Is there a bond in the 11mπ state of BH⁵⁺?

An electron in ℝ³ has H = −½Δ − 5/r_A − 1/r_B in atomic units, with A and B fixed R apart. In ξ = (r_A+r_B)/R and η = (r_B−r_A)/R, the level that becomes 11m in the united atom, 11mπ, has axial angular momentum m = 1, one node in ξ and 8 nodes in η. With its energy E(R), does W = E + 5/R have a well, or dip under its limit at infinite R?

Bounds are rounded outwards (lower ones down, upper ones up), with distances after "good to" rounded up. The percentage and the limit on t come from the printed numbers, and are rounded down.

The levels 3pπ, 4dπ, … differ only in η nodes and never cross. At large R the first 8 go to A's n = 3 to 10, so 11mπ ends at −25/242 on A, with n = 11 and parabolic numbers n₁ = 1, n₂ = 8. There W ≈ −0.1033 + 4/R − 231/(10R²) − 421.1/R³ (uncertified), which repels at long range through the charges 1 and 4 of the fragments.

With E = −2p²/R², 2r_Ar_B(H−E) is the sum of X = −∂(ξ²−1)∂ + 1/(ξ²−1) + p²(ξ²−1) − 6Rξ on ξ > 1 and Y = −∂(1−η²)∂ + 1/(1−η²) + p²(1−η²) − 4Rη on |η| < 1. X's second eigenvalue α and Y's ninth β grow with p and cancel at the level, so 11mπ lies above a trial energy exactly when α + β > 0 there. On Laguerre and Legendre series, X and Y are diagonal plus a sum of squares. Dropping the squares beyond a cut gives exact floors under α and β, and zeroing the coefficients beyond it gives ceilings. At R = 46, cuts at N Laguerre and L Legendre terms give:
N | L | W ≥ | W ≤ | above −25/242?
3 | 12 | −0.2258 | −0.0202 | undecided
3 | 14 | −0.1618 | −0.0310 | undecided
4 | 16 | −0.0838 | −0.0400 | yes
4 | 18 | −0.0548 | −0.0449 | yes
4 | 20 | −0.0487 | −0.0465 | yes
5 | 23 | −0.0470 | −0.0469 | yes

By the virial theorem the product RE falls as R grows, with slope −⟨−½Δ⟩. So a floor under E at R keeps W ≥ −25/242 inwards as far as (RE + 5)/(−25/242). From R = 150:
E(150) ≥ −0.112, so RW ≥ 150×(−0.112) + 5 = −11.8, good to 115.
E(115) ≥ −0.115, so RW ≥ 115×(−0.115) + 5 = −8.225, good to 80.
E(80) ≥ −0.121, so RW ≥ 80×(−0.121) + 5 = −4.68, good to 46.
E(46) ≥ −0.156, so RW ≥ 46×(−0.156) + 5 = −2.176, good to 22.
E(22) ≥ −0.173, so RW ≥ 22×(−0.173) + 5 = 1.194, which isn't negative.
These 5 steps (70 ms) prove W ≥ −25/242 for all R ≤ 150. They exclude neither a well above −25/242 nor one beyond 150. The 4/R alone would allow steps of 4/(25/242) ≈ 38.7; the first is 35, and the shortest but the last 24.

At R = 46, E ≤ −0.15562 lies at least 0.0523 under −25/242, which is at least 48.1% of the repulsion 5/46. Multiplying both charges by t and dividing R by t multiplies E by t² and the repulsion by t³, so 11mπ would dip under its limit for t < 0.481.